Choosing N-representability conditions beyond P, Q and G: two N–F σ bonds and one unpaired electron of nitrogen difluoride with its F1–N and N–F3 bonds stretched to 1.80 Å

Nitrogen difluoride (F₂N, SMILES F[N]F, with its heavy atoms numbered from the left), with its F1–N and N–F3 bonds stretched from 1.33 to 1.80 Å. We keep 5 electrons in 5 atom-centred combinations of ROHF/6-31G orbitals of the doublet, and freeze the other 20. They are 1 = p(F1→N), 2 = p(N→F1), 3 = p(N→F3), 4 = p(F3→N), 5 = px(N).

H = Σ h_pq E_pq + ½ Σ (pq|rs)(E_pq E_rs − δ_qr E_ps), where E_pq = a_p†a_q + b_p†b_q, and a and b annihilate up and down electrons. Our bounds are for this finite model, defined by these rounded integrals, with h_pq = h_qp, (pq|rs) = (qp|rs) = (rs|pq) and all others zero. All energies are in millihartree.
h11 = −2073, h22 = −2490, h33 = −2490, h44 = −2073, h55 = −2419, h12 = −140, h13 = −5, h14 = −4, h23 = −45, h24 = −5, h34 = −140
(11|11) = 941, (11|22) = 360, (11|33) = 306, (11|44) = 201, (11|55) = 309, (22|22) = 757, (22|33) = 670, (22|44) = 306, (22|55) = 672, (33|33) = 757, (33|44) = 360, (33|55) = 672, (44|44) = 941, (44|55) = 309, (55|55) = 751
(12|12) = 7, (13|13) = 1, (15|15) = 1, (23|23) = 44, (24|24) = 1, (25|25) = 41, (34|34) = 7, (35|35) = 41, (45|45) = 1
(11|12) = −11, (11|13) = −2, (11|23) = 6, (11|24) = 2, (11|34) = −2, (22|12) = −4, (22|13) = 1, (22|23) = 5, (22|24) = 1, (22|34) = −10, (33|12) = −10, (33|13) = 1, (33|23) = 5, (33|24) = 1, (33|34) = −4, (44|12) = −2, (44|13) = 2, (44|23) = 6, (44|24) = −2, (44|34) = −11, (55|12) = −10, (55|13) = 1, (55|23) = −1, (55|24) = 1, (55|34) = −10
(12|23) = 2, (12|34) = 1, (13|23) = −2, (14|23) = 1, (15|25) = −2, (23|24) = −2, (23|34) = 2, (25|35) = 3, (35|45) = −2

How cheaply can we bound the energy E of the lowest doublet to within 2? The variational 2-RDM (two-electron reduced density matrix) lower bound, or bootstrap, is a semidefinite program. Its unknowns are the one- and two-body moments (expectation values), and it minimizes ⟨H⟩ under conditions that the true state meets. The moments that it finds, the minimizer, need not be those of any state. They can be taken real, and averaged over spin rotations and the changes of orbitals' signs that leave H unchanged. For an open shell, averaging over rotations makes the program smaller but the bound weaker. We start with the sum rules ⟨N⟩ = 5, ⟨E_pq N⟩ = 5⟨E_pq⟩ and ⟨S²⟩ = ¾, and with ⟨O†O⟩ ≥ 0 for every O that removes two electrons (the P condition), adds two (Q) or moves one (G). At each step we try further conditions, going on to larger ones, up to a limit, if none gains much. We shortlist them by their results, and from that list keep the cheapest that meets the target, or else the cheapest that gains at least two thirds as much as the best.

For orbital 1, say, α1 = a1†a1, β1 = b1†b1, α1′ = 1 − α1, n1 = E11, q1 = n1 − 1, S1 is its spin, and s1 projects on single occupation. A configuration lists the number of electrons in each orbital. The upper bound comes from a truncated configuration-interaction (CI) trial state, here CI with a fixed number of electrons in each group of orbitals (2 in {1,2}, 2 in {3,4}, 1 in {5}), at −7828.48. Its main configurations, with their weights rounded down, are 11111 54.7%, 20111 16.5%, 11021 16.5%, 11201 3.1%, 02111 3.1%, 20021 3.0%. We build several such states with the help of full CI, which is affordable here, and pick one with a small error. Full CI also guides the search, by showing how much is left to gain. Numbers are computed in floating point unless they are called proved. Proved bounds are rounded outwards. Unproved energies and gains can be off by 1 in their last digit, as we round them so that they add up. Working uses the printed numbers, an expectation value given without working uses the unrounded moments, and a 0 may be a small number rounded.

Step 1. P, Q and G give −7842.31, which leaves a gap of 13.83. We show a few of the moments, rounded, in units of 10⁻³. We mostly pick ones that differ a lot from the trial state's, or that a test below depends on.
moment | meaning | trial state | minimizer
S1·S5 | spin correlation of p(F1→N) and px(N) | −116 | −142
S2·S5 | spin correlation of p(N→F1) and px(N) | 97 | 142
S3·S4 | spin correlation of p(N→F3) and p(F3→N) | −533 | −552
S3·S5 | spin correlation of p(N→F3) and px(N) | 97 | 142
S4·S5 | spin correlation of p(F3→N) and px(N) | −116 | −142
E32 | an electron from p(N→F1) to p(N→F3) | 0 | 43
E32² | a pair from p(N→F1) to p(N→F3) | 0 | −16
Against the trial state, the minimizer changes the terms of H that move no electrons by −20.9. Among the others, it saves most on moving an electron from p(N→F1) to p(N→F3) (−2.8).

To find the numbered tests, we scan thousands of simple inequalities at the minimizer, and pick a few that it breaks, favouring short ones with a large estimated gain. For contrast, we sometimes add one that it meets.

Erdahl's T2 condition is ⟨O†O + OO†⟩ ≥ 0 for any sum O of products of a creator followed by two annihilators. The three-body terms cancel.
(1) This tests the spins and occupations of p(N→F3), p(F3→N) and px(N) with the T2 operators u = a5†a3a4 and v = b5†a3b4, writing (u,v) for ⟨u†v + vu†⟩.
(u,u) = ⟨α3α4α5′ + α3′α4′α5⟩ = ⟨¼ + ¼ q3q4 − ¼ q3q5 − ¼ q4q5 + ⅓ S3·S4 − ⅓ S3·S5 − ⅓ S4·S5⟩ = 250 + ¼(−248) − ¼(−2) − ¼(0) + ⅓(−552) − ⅓(142) − ⅓(−142) = 4.5
(v,v) = ⟨α3β4β5′ + α3′β4′β5⟩ = ⟨¼ + ¼ q3q4 − ¼ q3q5 − ¼ q4q5 − ⅓ S3·S4 + ⅓ S3·S5 − ⅓ S4·S5⟩ = 250 + ¼(−248) − ¼(−2) − ¼(0) − ⅓(−552) + ⅓(142) − ⅓(−142) ≈ 467
(u,v) = ⟨a4†b5†b4a5⟩ = ⟨−⅔ S4·S5⟩ = −⅔(−142) ≈ 95
For O = 5u − v, (O,O) = 25(4.5) + 467 − 10(95) = −370.5, which is impossible. The trial state gives 30.

(2) W = 5 S3·S4 − 3 S3·S5 vanishes unless p(N→F3) has an unpaired electron. If only orbital 4 has one too, W ≥ −15/4, and if only 5 has, W ≥ −¾. If both have, W is ½ in the quartet and −4 or 3 in the doublets. So W ≥ −4 s3.
⟨4 s3 + 5 S3·S4 − 3 S3·S5⟩ = 4(746) + 5(−552) − 3(142) = −202, which is impossible. The trial state gives 20.

T1 is like T2, but for products of three annihilators. Braces limit O to some orbitals. Three sets in braces give the orbitals for each of O's three factors. Doublet or quartet limits O to that spin. We can ask that a few orbitals have a positive reduced density matrix, with only the electron numbers and spins that the other orbitals can complete. Its higher moments are new unknowns, shared with any other condition on those orbitals.
A condition's cost is its number of Lagrange multipliers: one for an equation or inequality, and r(r + 1)/2 for each spin block with r rows, which makes 1000 for P, Q and G. Its least eigenvalue is that of its matrix at the current minimizer, in the moments' units, with a row for each distinct product of operators. Its gain is the rise in the bound when we add it and solve again. A density matrix has a row for each allowed state. Higher moments are chosen to make the least eigenvalue as large as possible, even where kept conditions share them.
To search for good orbitals for a type of condition, we estimate the gains of many choices, solve with up to three of the most promising, and list the best. Other candidates may just take the orbitals of a numbered test. In all we solve with 18 conditions, and list 8.
condition | cost | least eigenvalue | gain
(2) alone | 1 | – | 3.57
(1) with any coefficients | 3 | −14 | 2.43
quartet T1 on {1,2,3,4} | 10 | −2.0 | 0.04
density matrix of {1,2} | 15 | −1.0 | 0.40
quartet T2 on {3,5}†{3,5}{4,5} | 21 | −18 | 2.27
T1 on {3,4,5} | 37 | −32 | 3.69
(1) for every choice of orbitals | 60 | – | 3.98
T2 on {5}†{1,3}{1,2,4} | 81 | −33 | 5.57
We keep (1) for every choice of orbitals, and the gap falls to 9.85.

Step 2. The unit is now 10⁻⁴.
moment | meaning | trial state | minimizer
q5 | excess electrons in px(N) | 0 | −461
s2 | p(N→F1) singly occupied | 7441 | 7362
s5 | px(N) singly occupied | 10000 | 9486
S2·S5 | spin correlation of p(N→F1) and px(N) | 965 | 1277
E32 | an electron from p(N→F1) to p(N→F3) | 0 | 596

(3) While px(N) holds one electron, the other orbitals have spin 0 or 1, to make ½ in all. Then S5·S = ½(S² + S5² − (S − S5)²) is ¾ or −¼. So S5·S ≤ ¾ s5.
⟨S5·S⟩ = ⟨¾ s5 + S1·S5 + S2·S5 + S3·S5 + S4·S5⟩ = ¾(9486) + (−1315) + 1277 + 1277 + (−1315) = 7038.5
⟨¾ s5 − S5·S⟩ = ¾(9486) − 7038.5 = 76, so it holds. The trial state gives 395.

(4) W = 5 S1·S2 − 3 S2·S5 vanishes unless p(N→F1) has an unpaired electron. If only orbital 1 has one too, W ≥ −15/4, and if only 5 has, W ≥ −¾. If both have, W is ½ in the quartet and −4 or 3 in the doublets. So W ≥ −4 s2.
⟨4 s2 + 5 S1·S2 − 3 S2·S5⟩ = 4(7362) + 5(−5365) − 3(1277) = −1208, which is impossible. The trial state gives 200.

We solve with 12 conditions, and list 7.
condition | cost | least eigenvalue | gain
(4) alone | 1 | – | 0.91
density matrix of {1,2} | 15 | −3.0 | 0.02
T1 on {3,4,5} | 37 | −252 | 1.49
T2 on {3,4}†{5}{3,4} | 46 | −250 | 1.47
quartet T1 | 55 | −20 | 0.04
(4) for every choice of orbitals | 60 | – | 1.90
T2 on {5}†{1,3}{1,2,4} | 81 | −154 | 1.59
The last addition has cut the gain of the density matrix of {1,2} from 0.40 to 0.02. We keep T1 on {3,4,5}, and the gap falls to 8.36.

Step 3.
moment | meaning | trial state | minimizer
q3 | excess electrons in p(N→F3) | −1636 | −1545
s5 | px(N) singly occupied | 10000 | 9828
S1·S2 | spin correlation of p(F1→N) and p(N→F1) | −5334 | −5403
S2·S3 | spin correlation of p(N→F1) and p(N→F3) | 484 | 765
E32 | an electron from p(N→F1) to p(N→F3) | 0 | 664

(5) This tests the spins and occupations of p(F1→N), p(N→F1) and px(N) with the T2 operators u = b2†a1a2, v = b3†a1a3 and w = b5†a1a5.
(u,u) = ⟨α1α2β2′ + α1′α2′β2⟩ = ⟨½ s2 + ⅔ S1·S2⟩ = ½(7358) + ⅔(−5403) = 77
(v,v) = ⟨α1α3β3′ + α1′α3′β3⟩ = ⟨½ s3 + ⅔ S1·S3⟩ = ½(7449) + ⅔(−711) = 3250.5
(w,w) = ⟨α1α5β5′ + α1′α5′β5⟩ = ⟨½ s5 + ⅔ S1·S5⟩ = ½(9828) + ⅔(−1216) ≈ 4103
(u,v) = ⟨−a2†b3†b2a3⟩ = ⟨⅔ S2·S3⟩ = ⅔(765) = 510
(u,w) = ⟨−a2†b5†b2a5⟩ = ⟨⅔ S2·S5⟩ = ⅔(1169) ≈ 779
(v,w) = ⟨−a3†b5†b3a5⟩ = ⟨⅔ S3·S5⟩ = ⅔(1012) ≈ 675
For O = 7u − v − w, (O,O) = 49(77) + 3250.5 + 4103 − 14(510) − 14(779) + 2(675) = −5569.5, which is impossible. The trial state gives 3418. Mixing in 5569.5/8987.5 ≈ 62% of the trial state would repair it, so alone it can close at most that much of the gap.

(6) X = q3 + q4, the electrons in p(N→F3) and p(F3→N) less 2, takes integer values, so X² ≥ X.
⟨X⟩ = ⟨q3 + q4⟩ = −1545 + 1652 = 107
⟨X²⟩ = ⟨2 − s3 − s4 + 2 q3q4⟩ = 20000 − 7449 − 7480 + 2(−2498) = 75
⟨½X(X − 1)⟩ = ½(75) − ½(107) = −16, which is impossible. The trial state gives 0.

We solve with 17 conditions, and list 9.
condition | cost | least eigenvalue | gain
(6) alone | 1 | – | 0.01
(5) alone | 1 | – | 0.63
T1 on {1,2} | 3 | 23 | 0.00
(5) with any coefficients | 6 | −113 | 0.73
density matrix of {1,2} | 15 | 0.42 | 0.00
quartet T1 | 55 | −52 | 0.37
(4) for every choice of orbitals | 60 | – | 0.79
quartet T2 on {2,3}†{1,3,4}{2,3,4} | 78 | −93 | 0.22
T2 on {3,4,5}†{1,2}{1,2} | 84 | −163 | 1.63
The last addition has raised the gain of quartet T1 from 0.04 to 0.37. We keep T2 on {3,4,5}†{1,2}{1,2}, and the gap falls to 6.73.

Step 4.
moment | meaning | trial state | minimizer
S1·S5 | spin correlation of p(F1→N) and px(N) | −1163 | −1383
S2·S5 | spin correlation of p(N→F1) and px(N) | 965 | 1118
E32 | an electron from p(N→F1) to p(N→F3) | 0 | 847
E32² | a pair from p(N→F1) to p(N→F3) | 0 | −57
E52E35 | electrons from p(N→F1) to px(N) and from px(N) to p(N→F3) | 0 | −1317
Against the trial state, the minimizer changes the terms of H that move no electrons by −7.3. Among the others, it saves most on moving an electron from p(N→F1) to p(N→F3) (−5.8).

(7) This tests the amplitude for moving an electron from p(N→F1) to p(N→F3) with the T2 operators u = a5†a1a2, v = b5†a1b2, w = a5†a1a3 and x = b5†a1b3.
(u,u) = ⟨α1α2α5′ + α1′α2′α5⟩ = ⟨¼ + ¼ q1q2 − ¼ q1q5 − ¼ q2q5 + ⅓ S1·S2 − ⅓ S1·S5 − ⅓ S2·S5⟩ = 200
(v,v) = ⟨α1β2β5′ + α1′β2′β5⟩ = ⟨¼ + ¼ q1q2 − ¼ q1q5 − ¼ q2q5 − ⅓ S1·S2 + ⅓ S1·S5 − ⅓ S2·S5⟩ = 2845
(w,w) = ⟨α1α3α5′ + α1′α3′α5⟩ = ⟨¼ + ¼ q1q3 − ¼ q1q5 − ¼ q3q5 + ⅓ S1·S3 − ⅓ S1·S5 − ⅓ S3·S5⟩ = 2508
(x,x) = ⟨α1β3β5′ + α1′β3′β5⟩ = ⟨¼ + ¼ q1q3 − ¼ q1q5 − ¼ q3q5 − ⅓ S1·S3 + ⅓ S1·S5 − ⅓ S3·S5⟩ = 1902
(u,v) = ⟨a2†b5†b2a5⟩ = ⟨−⅔ S2·S5⟩ = −745
(u,w) = ⟨a3†a2α1 − a3†a2α5⟩ = ⟨⅙ E32q1 − ⅙ E32q5 − ⅙ E12E31 + ⅙ E52E35⟩ = −165
(u,x) = ⟨a5†b3†b5a2⟩ = ⟨⅙ E32 + ⅙ E32q5 + ⅓ E52E35⟩ = −281
(v,w) = ⟨a3†b5†b2a5⟩ = ⟨⅙ E32 + ⅙ E32q5 + ⅓ E52E35⟩ = −281
(v,x) = ⟨b3†b2α1 − b3†b2β5⟩ = ⟨⅙ E32 + ⅓ E32q1 − ⅙ E32q5 + ⅙ E12E31 + ⅙ E52E35⟩ = −104
(w,x) = ⟨a3†b5†b3a5⟩ = ⟨−⅔ S3·S5⟩ = −626
For O = 7u + 2v + w + x, (O,O) = 49(200) + 4(2845) + 2508 + 1902 + 28(−745) + 14(−165) + 14(−281) + 4(−281) + 4(−104) + 2(−626) = −4306, which is impossible. The trial state gives 3999. So alone it can close at most 4306/8305 ≈ 52% of the gap.

(8) Let T = S3 + S4, the spin of p(N→F3) and p(F3→N), and R = S − T. They must couple to spin ½, so T·S = ½(S² + T² − R²) is 0 if T² = 0, and otherwise has these ranges: T² = ¾, −¼ to ¾; T² = 2, −½ to 1. So T² − T·S ≥ 0.
⟨T·R⟩ = ⟨S1·S3 + S2·S3 + S3·S5 + S1·S4 + S2·S4 + S4·S5⟩ = −474 + 525 + 939 + 485 + (−441) + (−1137) = −103
With T·S = T² + T·R, ⟨T² − T·S⟩ = ⟨−T·R⟩ = 103, so it holds. The trial state gives 297.

We solve with 25 conditions, and list 12.
condition | cost | least eigenvalue | gain
(7) alone | 1 | – | 0.15
(8) alone | 1 | – | 0.00
(7) with any coefficients | 10 | −85 | 0.23
density matrix of {1,2} | 15 | 0.19 | 0.00
T1 on {1,2,3} | 37 | −74 | 0.23
quartet T1 | 55 | −37 | 0.49
quartet T2 on {3,4}†{2,4,5}{3,4,5} | 78 | −42 | 0.21
T2 on {1,2,3,4}†{1}{1,2} | 88 | −39 | 0.29
quartet T2 on {2,3,5}†{2,4,5}{3,4,5} | 171 | −40 | 0.18
T2 on {1,2,3,4}†{5}{1,2} | 172 | −135 | 0.59
density matrices of {1,2,5} and {3,4,5} | 206 | −4.7 | 0.86
T1 on {1,2,3,4} | 220 | −142 | 2.20
We keep T1 on {1,2,3,4}, and the gap falls to 4.53.

Step 5.
moment | meaning | trial state | minimizer
s5 | px(N) singly occupied | 10000 | 9923
S1·S3 | spin correlation of p(F1→N) and p(N→F3) | −534 | −449
S2·S5 | spin correlation of p(N→F1) and px(N) | 965 | 1026
E32 | an electron from p(N→F1) to p(N→F3) | 0 | 587
E52E35 | electrons from p(N→F1) to px(N) and from px(N) to p(N→F3) | 0 | −914

(9) This tests the amplitude for moving an electron from p(N→F1) to p(N→F3) with the T2 operators u = a5†a1a2, v = b5†a1b2, w = b5†a1b3 and x = b5†a2b4.
(u,u) = ⟨α1α2α5′ + α1′α2′α5⟩ = ⟨¼ + ¼ q1q2 − ¼ q1q5 − ¼ q2q5 + ⅓ S1·S2 − ⅓ S1·S5 − ⅓ S2·S5⟩ = 167
(v,v) = ⟨α1β2β5′ + α1′β2′β5⟩ = ⟨¼ + ¼ q1q2 − ¼ q1q5 − ¼ q2q5 − ⅓ S1·S2 + ⅓ S1·S5 − ⅓ S2·S5⟩ = 2916
(w,w) = ⟨α1β3β5′ + α1′β3′β5⟩ = ⟨¼ + ¼ q1q3 − ¼ q1q5 − ¼ q3q5 − ⅓ S1·S3 + ⅓ S1·S5 − ⅓ S3·S5⟩ = 1923
(x,x) = ⟨α2β4β5′ + α2′β4′β5⟩ = ⟨¼ + ¼ q2q4 − ¼ q2q5 − ¼ q4q5 − ⅓ S2·S4 + ⅓ S2·S5 − ⅓ S4·S5⟩ = 3423
(u,v) = ⟨a2†b5†b2a5⟩ = ⟨−⅔ S2·S5⟩ = −684
(u,w) = ⟨a5†b3†b5a2⟩ = ⟨⅙ E32 + ⅙ E32q5 + ⅓ E52E35⟩ = −207
(u,x) = ⟨−a5†b4†b5a1⟩ = ⟨−⅙ E41 − ⅙ E41q5 − ⅓ E51E45⟩ = 25
(v,w) = ⟨b3†b2α1 − b3†b2β5⟩ = ⟨⅙ E32 + ⅓ E32q1 − ⅙ E32q5 + ⅙ E12E31 + ⅙ E52E35⟩ = −59
(v,x) = ⟨a2†b4†b2a1⟩ = ⟨⅙ E41 + ⅙ E41q2 + ⅓ E21E42⟩ = 44
(w,x) = ⟨a2†b4†b3a1⟩ = ⟨⅓ E21E43 + ⅙ E41E23⟩ = 1836
For O = 9u + 2v + 2w − x, (O,O) = 81(167) + 4(2916) + 4(1923) + 3423 + 36(−684) + 36(−207) − 18(25) + 8(−59) − 4(44) − 4(1836) = −4212, which is impossible. The trial state gives 4435. So alone it can close at most 4212/8647 ≈ 49% of the gap.

(10) An odd number of electrons in p(N→F3), p(F3→N) and px(N) leaves a net spin. With Y = q3 + q4 + q5 and T = S3 + S4 + S5, Y + 2Tz is odd, so its square is at least 1, and averaging over rotations gives 3Y² + 4T² ≥ 3.
⟨Y²⟩ = ⟨3 − s3 − s4 − s5 + 2 q3q4 + 2 q3q5 + 2 q4q5⟩ = 30000 − 7416 − 7462 − 9923 + 2(−2526) + 2(−29) + 2(1) = 91
⟨T²⟩ = ⟨¾ s3 + ¾ s4 + ¾ s5 + 2 S3·S4 + 2 S3·S5 + 2 S4·S5⟩ = ¾(7416) + ¾(7462) + ¾(9923) + 2(−5341) + 2(1011) + 2(−1241) ≈ 7459
⟨3Y² + 4T² − 3⟩ = 3(91) + 4(7459) − 30000 = 109, so it holds. The trial state gives 396.

We solve with 30 conditions, and list 12. From a long list like this one we also drop some at random, but never the best of all.
condition | cost | least eigenvalue | gain
(9) alone | 1 | – | 0.11
(10) alone | 1 | – | 0.00
(9) with any coefficients | 10 | −48 | 0.15
T1 on {1,2,5} | 37 | −25 | 0.24
quartet T2 on {2,3,4}†{2,4,5}{3,4,5} | 171 | −7.3 | 0.00
density matrices of {1,2,5} and {3,4,5} | 206 | −2.8 | 0.61
T1 on {1,2,3,5} | 220 | −82 | 0.65
quartet T2 on {2,3,5}†{1,3,4,5}{2,3,4,5} | 465 | −12 | 0.05
density matrix of {1,2,3,5} | 750 | −3.5 | 1.54
all of T1 | 875 | −175 | 0.92
T2 on {1,2,3,4}†{1,5}{2,3,5} | 1200 | −130 | 0.47
quartet T2 | 1275 | −37 | 0.65
We keep the density matrix of {1,2,3,5}, and the gap falls to 2.99.

Step 6.
moment | meaning | trial state | minimizer
S2·S4 | spin correlation of p(N→F1) and p(F3→N) | −534 | −469
S3·S4 | spin correlation of p(N→F3) and p(F3→N) | −5334 | −5356
S4·S5 | spin correlation of p(F3→N) and px(N) | −1163 | −1251
E32 | an electron from p(N→F1) to p(N→F3) | 0 | 560
E12E43 | electrons from p(N→F1) to p(F1→N) and from p(N→F3) to p(F3→N) | 5858 | 5673

(11) This tests the spins and occupations of p(N→F3), p(F3→N) and px(N) with the T2 operators u = b4†a4a5 and v = b3†a3a5.
(u,u) = ⟨α4β4′α5 + α4′β4α5′⟩ = ⟨½ s4 + ⅔ S4·S5⟩ = ½(7454) + ⅔(−1251) = 2893
(v,v) = ⟨α3β3′α5 + α3′β3α5′⟩ = ⟨½ s3 + ⅔ S3·S5⟩ = ½(7417) + ⅔(1014) = 4384.5
(u,v) = ⟨−a3†b4†b3a4⟩ = ⟨⅔ S3·S4⟩ = ⅔(−5356) ≈ −3571
For O = 11u + 9v, (O,O) = 121(2893) + 81(4384.5) + 198(−3571) = −1860.5, which is impossible. The trial state gives 5820.

T2′ extends T2 by letting each of its two squares add its own single annihilators, on any of the same orbitals, to O.
We solve with 11 conditions, and list 8.
condition | cost | least eigenvalue | gain
(11) with any coefficients | 3 | −9.1 | 0.07
T2 on {3,4}†{5}{3,4} | 46 | −9.3 | 0.07
quartet T1 | 55 | −7.0 | 0.06
T2 on {3,4,5}†{5}{3,4,5} | 141 | −12 | 0.16
quartet T2 on {3,4}†{1,3,4,5}{2,3,4,5} | 210 | −13 | 0.09
all of T1 | 875 | −18 | 0.24
T2′ on {2,3,4,5} | 2928 | −67 | 1.07
T2 on {1,2,3,4,5}†{3,4,5}{1,2,3,4,5} | 6600 | −33 | 1.05
We keep T2′ on {2,3,4,5}, and the gap falls to 1.92.

These six additions cost 4079, and meet the target. Leaving out each addition in turn would lose 0.00, 0.00, 0.00, 0.36, 1.93 and 1.07. So T2 on {3,4,5}†{1,2}{1,2}, the costliest that the target can spare, could now be dropped, which would save 84 and leave a gap of 1.92. For comparison, P, Q and G would leave 3.61 with all of T1 at a cost of 875, or 1.81 with all of T2′ at a cost of 10455.

For the member of the multiplet with Sz = S, which S₊ annihilates, instead of the average over rotations, P, Q and G alone would cost 2795 and leave an energy gap of 5.91.

For the conditions that we kept, the Lagrange multipliers write H as a constant plus terms with nonnegative expectation values (a sum-of-squares certificate, too long to print). Rounding them and the trial state, checking in exact arithmetic and rounding the result outwards proves −7830.40 ≤ E ≤ −7828.48.
Evaluating the certificate in the trial state shows where the remaining gap is, rounded so as to add up: 0.20 in P, 0.13 in Q, 0.20 in G, 0.80 in T1 on {1,2,3,4}, 0.21 in the density matrix of {1,2,3,5} and 0.38 in T2′ on {2,3,4,5}. The other conditions have under 0.01 each. Full CI gives −7829.62, so 1.14 of the gap is the trial state's own error.